Choosing N-representability conditions beyond P, Q and G: 7 electrons in 6 orbitals of the radical N[As]N

The radical AsH₄N₂ (SMILES N[As]N, with its heavy atoms numbered from the left). Bond lengths in Å: As–N3 1.84; N3–H7 1.01. We keep 7 electrons in 6 localized ROHF/def2-SVP orbitals of the doublet, and freeze the other 44. Filled in the mean field: 1 = σ(N3–H7), 2 = σ(As–N3), 3 = sp(N3). Half filled: 4 = p(As). Empty: 5 = σ*(As–N3), 6 = σ*(N3–H7).

H = Σ h_pq E_pq + ½ Σ (pq|rs)(E_pq E_rs − δ_qr E_ps), where E_pq = a_p†a_q + b_p†b_q, and a and b annihilate up and down electrons. Our bounds are for this finite model, defined by these rounded integrals, with h_pq = h_qp, (pq|rs) = (qp|rs) = (rs|pq) and all others zero. Repulsion integrals under 12 were replaced by their mean field. All energies are in millihartree.
h11 = −3677, h22 = −3613, h33 = −3346, h44 = −1870, h55 = −2366, h66 = −2613, h12 = −222, h13 = −106, h14 = −29, h15 = −1, h16 = −514, h23 = −141, h25 = 576, h26 = −26, h34 = 264, h35 = −7, h36 = −2, h45 = 2, h46 = 36
(11|11) = 755, (11|22) = 469, (11|33) = 512, (11|44) = 235, (11|55) = 366, (11|66) = 672, (22|22) = 676, (22|33) = 513, (22|44) = 315, (22|55) = 497, (22|66) = 447, (33|33) = 651, (33|44) = 263, (33|55) = 402, (33|66) = 487, (44|44) = 367, (44|55) = 327, (44|66) = 226, (55|55) = 433, (55|66) = 352, (66|66) = 661
(12|12) = 26, (13|13) = 37, (15|15) = 15, (16|16) = 164, (23|23) = 45, (25|25) = 120, (26|26) = 21, (34|34) = 30, (35|35) = 21, (36|36) = 26, (45|45) = 20, (56|56) = 15
(11|12) = 37, (11|13) = 20, (11|14) = 34, (11|16) = 49, (11|23) = −12, (11|25) = −126, (11|26) = 26, (11|34) = −66, (11|35) = 19, (11|36) = 23, (11|46) = −16, (22|12) = 26, (22|13) = −14, (22|15) = −15, (22|16) = 114, (22|23) = 20, (22|25) = −120, (22|34) = −34, (22|35) = −16, (22|36) = −22, (33|13) = 32, (33|15) = 15, (33|16) = 128, (33|23) = 41, (33|25) = −134, (33|26) = −13, (33|34) = −90, (33|56) = 27, (44|15) = −12, (44|16) = 24, (44|25) = 33, (44|34) = 25, (55|16) = 83, (55|25) = −51, (55|34) = −13, (55|35) = −12, (66|12) = 23, (66|13) = 13, (66|14) = 31, (66|15) = 14, (66|16) = 16, (66|25) = −123, (66|26) = 17, (66|34) = −62, (66|35) = 12, (66|36) = 17, (66|46) = −18
(12|15) = −14, (12|25) = −12, (12|26) = 19, (12|56) = −14, (13|36) = 24, (15|26) = −12, (15|56) = 12, (16|25) = −57, (16|34) = −25, (16|46) = 14, (16|56) = 12, (23|35) = −17, (23|45) = 15, (25|34) = 41, (26|56) = −15

How cheaply can we bound the energy E of the lowest doublet to within 0.2? The variational 2-RDM (two-electron reduced density matrix) lower bound, or bootstrap, is a semidefinite program. Its unknowns are the one- and two-body moments (expectation values), and it minimizes ⟨H⟩ under conditions that the true state meets. The moments that it finds, the minimizer, need not be those of any state. They can be taken real, and averaged over spin rotations. For an open shell, averaging over rotations makes the program smaller but the bound weaker. We start with the sum rules ⟨N⟩ = 7, ⟨E_pq N⟩ = 7⟨E_pq⟩ and ⟨S²⟩ = ¾, and with ⟨O†O⟩ ≥ 0 for every O that removes two electrons (the P condition), adds two (Q) or moves one (G). At each step we try further conditions, going on to larger ones, up to a limit, if none gains much. We shortlist them by their results, and from that list keep the cheapest that meets the target, or else the cheapest that gains at least half as much as the best.

For orbital 1, say, α1 = a1†a1, β1 = b1†b1, α1′ = 1 − α1, n1 = E11, m1 = 2 − n1, q1 = n1 − 1, S1 is its spin, and z1, s1 and d1 project on zero, single and double occupation. A configuration lists the number of electrons in each orbital. The upper bound comes from a trial state, here the lowest doublet eigenvector, at −13737.942. Its main configurations, with their weights rounded down, are 222100 97.6%, 022102 0.71%, 202120 0.63%, 211210 0.28%, 221200 0.22%, 112111 0.22%. Numbers are computed in floating point unless they are called proved. Proved bounds are rounded outwards. Unproved energies and gains can be off by 1 in their last digit, as we round them so that they add up. Working uses the printed numbers, an expectation value given without working uses the unrounded moments, and a 0 may be a small number rounded.

Step 1. P, Q and G give −13740.586, which leaves a gap of 2.644. We show a few of the moments, rounded, in units of 10⁻⁴. We mostly pick ones that differ a lot from the trial state's, or that a test below depends on.
moment | meaning | trial state | minimizer
m2q4 | holes in σ(As–N3) times excess electrons in p(As) | 32 | −28
m3n5 | holes in sp(N3) times electrons in σ*(As–N3) | 50 | 88
n5n6 | electrons in σ*(As–N3) times electrons in σ*(N3–H7) | 27 | 178
q4n5 | excess electrons in p(As) times electrons in σ*(As–N3) | 32 | −35
S4·S5 | spin correlation of p(As) and σ*(As–N3) | 0 | 31
E42² | a pair from σ(As–N3) to p(As) | 0 | 4
E52E43 | electrons from σ(As–N3) to σ*(As–N3) and from sp(N3) to p(As) | −756 | −919
Against the trial state, the minimizer changes the terms of H that move no electrons by +4.24. Among the others, it saves most on moving two electrons from σ(As–N3) and sp(N3) to p(As) and σ*(As–N3) (−1.33), then a pair from σ(N3–H7) to σ*(N3–H7) (−1.22), then a pair from σ(As–N3) to σ*(As–N3) (−1.06).

Erdahl's T1 condition is ⟨O†O + OO†⟩ ≥ 0 for any sum O of products of three annihilators. The three-body terms cancel. T2 is like T1, but for products of a creator followed by two annihilators. The negative eigenvalues of the whole T1 matrix, over spin orbitals, add up to −633 in those units, with most weight on products of the orbitals 126 (19%), 445 (13%), 125 (10%) and 245 (8%). Those of T2 add up to −2553, led by 5†16 (7%), 6†25 (4%), 6†16 (4%) and 6†26 (3%).

To find the numbered tests, we scan thousands of simple inequalities at the minimizer, and pick a few that it breaks, favouring short ones with a large estimated gain. For contrast, we sometimes add one that it meets.

(1) An odd number of electrons in sp(N3) and σ*(As–N3) leaves a net spin. With Y = m3 − 2 q4 − n5 + 1 and T = S3 + S5, Y + 2Tz is odd, so its square is at least 1, and averaging over rotations gives 3Y² + 4T² ≥ 3.
⟨Y²⟩ = ⟨5 + 3 m3 − 4 q4 − n5 + 2 z3 − 4 s4 + 2 d5 − 4 m3q4 − 2 m3n5 + 4 q4n5⟩ = 50000 + 3(99) − 4(67) − 235 + 2(20) − 4(9928) + 2(88) − 4(63) − 2(88) + 4(−35) = 9730
⟨T²⟩ = ⟨¾ s3 + ¾ s5 + 2 S3·S5⟩ = ¾(59) + ¾(58) + 2(0) ≈ 88
⟨3Y² + 4T² − 3⟩ = 3(9730) + 4(88) − 30000 = −458, which is impossible. The trial state gives 301.

(2) An orbital that is empty or doubly occupied acts as a spin ½ (Anderson's pseudospin), which adding a pair flips. W = ¼[(n2 − 1)(n4 − 1) + (E24² + E42²)] is a product of the pseudospins of σ(As–N3) and p(As). It is ¼ or −¾ if neither is singly occupied, and otherwise 0. So W ≤ ¼(1 − s4).
⟨¼(1 − s4) − W⟩ = ⟨¼ − ¼ q4 − ¼ s4 + ¼ m2q4 − ½ E42²⟩ = 2500 − ¼(67) − ¼(9928) + ¼(−28) − ½(4) = −7.75, which is impossible. The trial state gives 9.1. Mixing in 7.75/16.85 ≈ 46% of the trial state would repair it, so alone it can close at most that much of the gap.

T2′ extends T2 by letting each of its two squares add its own single annihilators, on any of the same orbitals, to O. Braces limit O to some orbitals. Three sets in braces give the orbitals for each of O's three factors. Doublet or quartet limits O to that spin. We can ask that a few orbitals have a positive reduced density matrix, with only the electron numbers and spins that the other orbitals can complete. Its higher moments are new unknowns, shared with any other condition on those orbitals.
A condition's cost is its number of Lagrange multipliers: one for an equation or inequality, and r(r + 1)/2 for each spin block with r rows, which makes 2034 for P, Q and G. Its least eigenvalue is that of its matrix at the current minimizer, in the moments' units, with a row for each distinct product of operators. Its gain is the rise in the bound when we add it and solve again. A density matrix has a row for each allowed state. Higher moments are chosen to make the least eigenvalue as large as possible, even where kept conditions share them.
To search for good orbitals for a type of condition, we estimate the gains of many choices, solve with up to three of the most promising, and list the best. Other candidates may just take the orbitals of a numbered test. In all we solve with 15 conditions, and list 9.
condition | cost | least eigenvalue | gain
(2) alone | 1 | – | 0.061
density matrix of {2,4} | 15 | −4.2 | 0.066
T2′ on {5}†{1}{6} | 37 | −15 | 0.170
quartet T2 on {1,5,6} | 45 | −16 | 0.223
(1) for every choice of orbitals | 60 | – | 0.158
doublet T1 on {2,4}{3,5}{4,5} | 78 | −39 | 0.546
quartet T2 on {5,6}†{1,5,6}{2,5,6} | 78 | −17 | 0.588
T1 on {2,4}{3,5}{4,5} | 88 | −39 | 0.546
density matrix of {3,4,5} | 104 | −2.1 | 0.253
We keep quartet T2 on {5,6}†{1,5,6}{2,5,6}, and the gap falls to 2.056.

Step 2.
moment | meaning | trial state | minimizer
m1n6 | holes in σ(N3–H7) times electrons in σ*(N3–H7) | 324 | 356
n5n6 | electrons in σ*(As–N3) times electrons in σ*(N3–H7) | 27 | 139
S2·S6 | spin correlation of σ(As–N3) and σ*(N3–H7) | 5 | 15
S4·S5 | spin correlation of p(As) and σ*(As–N3) | 0 | 29
E52E43 | electrons from σ(As–N3) to σ*(As–N3) and from sp(N3) to p(As) | −756 | −887

The negative eigenvalues of T1 add up to −460, led by 126 (15%), 445 (11%), 245 (10%) and 146 (6%). Those of T2 add up to −2133, led by 5†16 (5%), 6†16 (3%), 4†16 (3%) and 6†26 (3%).

(3) This tests the amplitude for moving two electrons from σ(As–N3) and σ*(As–N3) to σ(N3–H7) and σ*(N3–H7) with the T2 operators u = a5†a1a6, v = b6†b2a6 and w = b5†a1b6, writing (u,v) for ⟨u†v + vu†⟩.
(u,u) = ⟨α1α5′α6 + α1′α5α6′⟩ = ⟨½ n6 + ¼ m1n5 − ¼ m1n6 − ¼ n5n6 − ⅓ S1·S5 + ⅓ S1·S6 − ⅓ S5·S6⟩ = ½(216) + ¼(97) − ¼(356) − ¼(139) − ⅓(13) + ⅓(−16) − ⅓(−10) ≈ 2.2
(v,v) = ⟨β2α6β6′ + β2′α6′β6⟩ = ⟨½ n6 − d6 − ⅔ S2·S6⟩ = ½(216) − 92 − ⅔(15) = 6
(w,w) = ⟨α1β5′β6 + α1′β5β6′⟩ = ⟨½ n6 + ¼ m1n5 − ¼ m1n6 − ¼ n5n6 + ⅓ S1·S5 − ⅓ S1·S6 − ⅓ S5·S6⟩ = ½(216) + ¼(97) − ¼(356) − ¼(139) + ⅓(13) − ⅓(−16) − ⅓(−10) = 21.5
(u,v) = ⟨a1†b6†b2a5⟩ = ⟨⅙ E12E65 + ⅓ E62E15⟩ = ⅙(20) + ⅓(16) ≈ 8.7
(u,w) = ⟨a5†b6†b5a6⟩ = ⟨−⅔ S5·S6⟩ = −⅔(−10) ≈ 6.7
(v,w) = 0
For O = 3u − 2v − w, (O,O) = 9(2.2) + 4(6) + 21.5 − 12(8.7) − 6(6.7) + 4(0) ≈ −79, which is impossible. The trial state gives 76.

(4) The spin of σ(As–N3) can couple to σ*(N3–H7) only while that holds one electron, and S2·S6 is −¾ in a singlet and ¼ in a triplet. So S2·S6 ≤ ¼ s6.
⟨¼ s6 − S2·S6⟩ = ¼(32) − 15 = −7, which is impossible. The trial state gives 2.2.

We solve with 23 conditions, and list 12. From a long list like this one we also drop some at random, but never the best of all.
condition | cost | least eigenvalue | gain
(3) with any coefficients | 6 | −5.8 | 0.040
density matrix of {2,6} | 15 | −3.6 | 0.028
(4) for every choice of orbitals | 30 | – | 0.037
quartet T2 on {1,2,6} | 45 | −4.5 | 0.043
doublet T1 on {4}{2,4}{3,5,6} | 45 | −18 | 0.146
T2 on {5,6}†{6}{1,2} | 46 | −12 | 0.066
T1 on {2,4}{3,5}{4,5} | 88 | −21 | 0.252
T1 on {3,4}{4,5}{2,4,5} | 101 | −23 | 0.284
quartet T2 on {1,2,4,5,6}†{1,6}{5,6} | 120 | −9.1 | 0.061
T1 on {2,3,4,5} | 220 | −24 | 0.350
quartet T2 on {1,2,4,6}†{1,5,6}{2,5,6} | 300 | −14 | 0.240
T1 on {4,5}{2,4,5}{2,3,4,6} | 328 | −26 | 0.407
We keep T1 on {2,4}{3,5}{4,5}, and the gap falls to 1.804.

Step 3.
moment | meaning | trial state | minimizer
m1m2 | holes in σ(N3–H7) times holes in σ(As–N3) | 29 | 78
m2n6 | holes in σ(As–N3) times electrons in σ*(N3–H7) | 31 | 98
n5n6 | electrons in σ*(As–N3) times electrons in σ*(N3–H7) | 27 | 98
E52E43 | electrons from σ(As–N3) to σ*(As–N3) and from sp(N3) to p(As) | −756 | −843
E62E15 | electrons from σ(As–N3) to σ*(N3–H7) and from σ*(As–N3) to σ(N3–H7) | 2 | 19

The negative eigenvalues of T1 add up to −354, led by 126 (12%), 156 (9%), 256 (8%) and 146 (6%). Those of T2 add up to −1573, led by 5†16 (5%), 6†16 (4%), 6†56 (4%) and 4†16 (4%).

(5) This tests the amplitude for moving two electrons from σ(As–N3) and σ*(As–N3) to σ(N3–H7) and σ*(N3–H7) with the T2 operators u = b2†a1a6, v = b2†a2a5 and w = b6†a5a6.
(u,u) = ⟨α1β2′α6 + α1′β2α6′⟩ = ⟨½ m1 − ¼ m1m2 − ¼ m1n6 + ¼ m2n6 + ⅓ S1·S2 + ⅓ S1·S6 + ⅓ S2·S6⟩ = ½(193) − ¼(78) − ¼(355) + ¼(98) + ⅓(−15) + ⅓(−16) + ⅓(12) ≈ 6.4
(v,v) = ⟨α2β2′α5 + α2′β2α5′⟩ = ⟨½ m2 − z2 + ⅔ S2·S5⟩ = ½(203) − 71 + ⅔(−40) ≈ 3.8
(w,w) = ⟨α5α6β6′ + α5′α6′β6⟩ = ⟨½ n6 − d6 + ⅔ S5·S6⟩ = ½(210) − 90 + ⅔(−10) ≈ 8.3
(u,v) = ⟨a1†a6†a5a2⟩ = ⟨⅙ E12E65 − ⅙ E62E15⟩ = ⅙(22) − ⅙(19) = 0.5
(u,w) = ⟨−a1†b6†b2a5⟩ = ⟨−⅙ E12E65 − ⅓ E62E15⟩ = −⅙(22) − ⅓(19) = −10
(v,w) = ⟨a2†b6†b2a6⟩ = ⟨−⅔ S2·S6⟩ = −⅔(12) = −8
For O = u + v + w, (O,O) = 6.4 + 3.8 + 8.3 + 2(0.5) + 2(−10) + 2(−8) = −16.5, which is impossible. The trial state gives 7.6. So alone it can close at most 16.5/24.1 ≈ 68% of the gap.

The stability condition is ⟨[O†, [H, O]]⟩ ≥ 0 for every combination O of the E_pq, which keeps N and S and so can't lower the energy.
We solve with 26 conditions, and list 12.
condition | cost | least eigenvalue | gain
(5) alone | 1 | – | 0.049
T1 on {6}{1,3}{1,3,4,6} | 61 | −12 | 0.104
T1 on {1,2,3,6} | 220 | −7.4 | 0.208
quartet T2 on {1,2,5,6} | 300 | −11 | 0.293
T1 on {4,5}{2,4,5}{2,3,4,6} | 328 | −18 | 0.155
doublet T1 on {1,6}{4,5,6}{1,2,5,6} | 378 | −11 | 0.220
T2′ on {1,4,5,6}†{6}{2,5} | 387 | −8.4 | 0.128
stability condition | 666 | – | 0.000
quartet T2 on {1,2,3,4,5,6}†{1,5,6}{2,5,6} | 666 | −15 | 0.464
density matrix of {1,2,5,6} | 846 | −0.49 | 0.579
T1 on {1,2,3,5,6} | 875 | −12 | 0.448
T2′ on {1,2,5,6}†{1,2}{5,6} | 956 | −13 | 0.194
We keep quartet T2 on {1,2,5,6}, and the gap falls to 1.511.

Step 4.
moment | meaning | trial state | minimizer
m3 | holes in sp(N3) | 73 | 97
m3n6 | holes in sp(N3) times electrons in σ*(N3–H7) | 16 | 59
n5n6 | electrons in σ*(As–N3) times electrons in σ*(N3–H7) | 27 | 69
E63² | a pair from sp(N3) to σ*(N3–H7) | −287 | −542
E52E43 | electrons from σ(As–N3) to σ*(As–N3) and from sp(N3) to p(As) | −756 | −833
Against the trial state, the minimizer changes the terms of H that move no electrons by +3.40. Among the others, it saves most on moving a pair from sp(N3) to σ*(N3–H7) (−0.66), then two electrons from σ(As–N3) and sp(N3) to p(As) and σ*(As–N3) (−0.63), then a pair from σ(As–N3) to σ*(As–N3) (−0.50).

The negative eigenvalues of T1 add up to −271, led by 126 (11%), 146 (7%), 156 (7%) and 136 (7%). Those of T2 add up to −1305, led by 4†16 (5%), 5†16 (4%), 6†16 (4%) and 6†46 (3%).

(6) Let T = S2 + S5, the spin of σ(As–N3) and σ*(As–N3), and R = S − T. They must couple to spin ½, so T·S = ½(S² + T² − R²) is 0 if T² = 0, and otherwise has these ranges: T² = ¾, −¼ to ¾; T² = 2, −½ to 1. So T² − T·S ≥ 0.
⟨T·R⟩ = ⟨S1·S2 + S2·S3 + S2·S4 + S2·S6 + S1·S5 + S3·S5 + S4·S5 + S5·S6⟩ = −9 + (−4) + (−5) + 7 + 6 + 2 + 8 + (−8) = −3
With T·S = T² + T·R, ⟨T² − T·S⟩ = ⟨−T·R⟩ = 3, so it holds. The trial state gives 9.9.

We solve with 20 conditions, and list 10.
condition | cost | least eigenvalue | gain
(6) for every choice of orbitals | 15 | – | 0.000
T1 on {1,2,3,6} | 220 | −6.5 | 0.163
quartet T2 on {1,3,4,6} | 300 | −9.0 | 0.064
doublet T1 on {1,4,5}{2,4,6}{3,4,5} | 741 | −12 | 0.180
doublet T1 on {1,2,3}{1,3,5,6}{2,3,5,6} | 741 | −7.6 | 0.257
density matrix of {1,2,5,6} | 846 | −0.19 | 0.286
T1 on {1,2,3,5,6} | 875 | −7.6 | 0.260
T2′ on {1,3,4,6}†{1,6}{1,3,6} | 898 | −14 | 0.099
density matrices of {1,2,3,6} and {1,3,4,6} | 1692 | −0.54 | 0.579
T2 on {1,3,4,6} | 2380 | −21 | 0.177
We keep the density matrices of {1,2,3,6} and {1,3,4,6}, and the gap falls to 0.932.

Step 5.
moment | meaning | trial state | minimizer
n5n6 | electrons in σ*(As–N3) times electrons in σ*(N3–H7) | 27 | 59
S3·S4 | spin correlation of sp(N3) and p(As) | 0 | −8
S4·S5 | spin correlation of p(As) and σ*(As–N3) | 0 | 8
E52² | a pair from σ(As–N3) to σ*(As–N3) | −1584 | −1610
E52E43 | electrons from σ(As–N3) to σ*(As–N3) and from sp(N3) to p(As) | −756 | −819

The negative eigenvalues of T1 add up to −158, led by 126 (11%), 256 (9%), 245 (8%) and 445 (8%). Those of T2 add up to −661, led by 4†25 (5%), 5†16 (4%), 6†56 (3%) and 1†15 (3%).

We solve with 17 conditions, and list 12.
condition | cost | least eigenvalue | gain
density matrices of {1,2,4}, {1,2,5}, {2,4,5} and {2,4,6} | 416 | −0.49 | 0.071
doublet T1 on {2,4,6}{4,5,6}{2,3,4,5} | 595 | −9.2 | 0.072
stability condition | 666 | – | 0.000
density matrix of {1,2,5,6} | 846 | −0.11 | 0.202
quartet T2 on {1,2,3,5,6} | 1275 | −2.4 | 0.107
T2′ on {2,4,5}†{4,5}{1,2,3,4} | 1771 | −10 | 0.054
doublet T1 | 2485 | −13 | 0.283
all of T1 | 2695 | −13 | 0.283
T2′ on {1,2,4,5,6}†{1,2,4}{4,5,6} | 5380 | −14 | 0.099
T2 on {1,2,3,4,5,6}†{2,5}{1,2,3,5,6} | 5559 | −13 | 0.185
T2′ on {1,2,3,5,6} | 10455 | −7.9 | 0.238
T2 on {1,2,3,4,5,6}†{2,3,5,6}{1,2,3,5,6} | 12270 | −15 | 0.300
We keep the density matrix of {1,2,5,6}, and the gap falls to 0.730.

Step 6.
moment | meaning | trial state | minimizer
n5 | electrons in σ*(As–N3) | 199 | 213
S3·S4 | spin correlation of sp(N3) and p(As) | 0 | −7
S4·S5 | spin correlation of p(As) and σ*(As–N3) | 0 | 7
E52² | a pair from σ(As–N3) to σ*(As–N3) | −1584 | −1605
E52E43 | electrons from σ(As–N3) to σ*(As–N3) and from sp(N3) to p(As) | −756 | −808

The negative eigenvalues of T1 add up to −86, led by 256 (11%), 244 (10%), 245 (9%) and 356 (8%). Those of T2 add up to −357, led by 4†25 (5%), 3†23 (4%), 3†35 (4%) and 5†44 (4%).

(7) W = 3 S2·S5 − 5 S4·S5 vanishes unless σ*(As–N3) has an unpaired electron. If only orbital 2 has one too, W ≥ −9/4, and if only 4 has, W ≥ −5/4. If both have, W is −½ in the quartet and −3 or 4 in the doublets. So W ≥ −3 s5.
⟨3 s5 + 3 S2·S5 − 5 S4·S5⟩ = 3(61) + 3(−39) − 5(7) = 31, so it holds. The trial state gives 53.

A triangle inequality says that the probabilities of an occupation pattern on three spin orbitals and of its opposite have a nonnegative sum.
condition | cost | least eigenvalue | gain
density matrices of {1,2,4}, {1,3,5}, {1,4,5} and {2,4,5} | 416 | −0.46 | 0.068
all triangle inequalities | 440 | 1.4 | 0.000
stability condition | 666 | – | 0.000
all of T1 | 2695 | −9.5 | 0.177
quartet T2 | 4095 | −4.9 | 0.161
T2 on {1,2,3,4,5,6}†{2,3,5,6}{1,2,3,5,6} | 12270 | −9.6 | 0.160
all of T2′ | 30201 | −18 | 0.658
We keep all of T2′, and the gap falls to 0.072.

These six additions cost 33205, and meet the target. Leaving out each addition in turn would lose 0.000, 0.000, 0.000, 0.003, 0.003 and 0.658. So the density matrices of {1,2,3,6} and {1,3,4,6}, the costliest that the target can spare, could now be dropped, which would save 1692 and leave a gap of 0.075. For comparison, P, Q and G would leave 0.890 with all of T1 at a cost of 2695, or 0.075 with all of T2′ at a cost of 30201.

For the member of the multiplet with Sz = S, which S₊ annihilates, instead of the average over rotations, P, Q and G alone would cost 5772 and leave an energy gap of 1.478.

For the conditions that we kept, the Lagrange multipliers write H as a constant plus terms with nonnegative expectation values (a sum-of-squares certificate, too long to print). Rounding them and the trial state, checking in exact arithmetic and rounding the result outwards proves −13738.015 ≤ E ≤ −13737.942.
Evaluating the certificate in the trial state shows where the remaining gap is, rounded so as to add up: 0.001 in Q, 0.021 in G, 0.003 in the density matrices of {1,2,3,6} and {1,3,4,6}, 0.001 in the density matrix of {1,2,5,6} and 0.046 in all of T2′. The other conditions have under 0.001 each.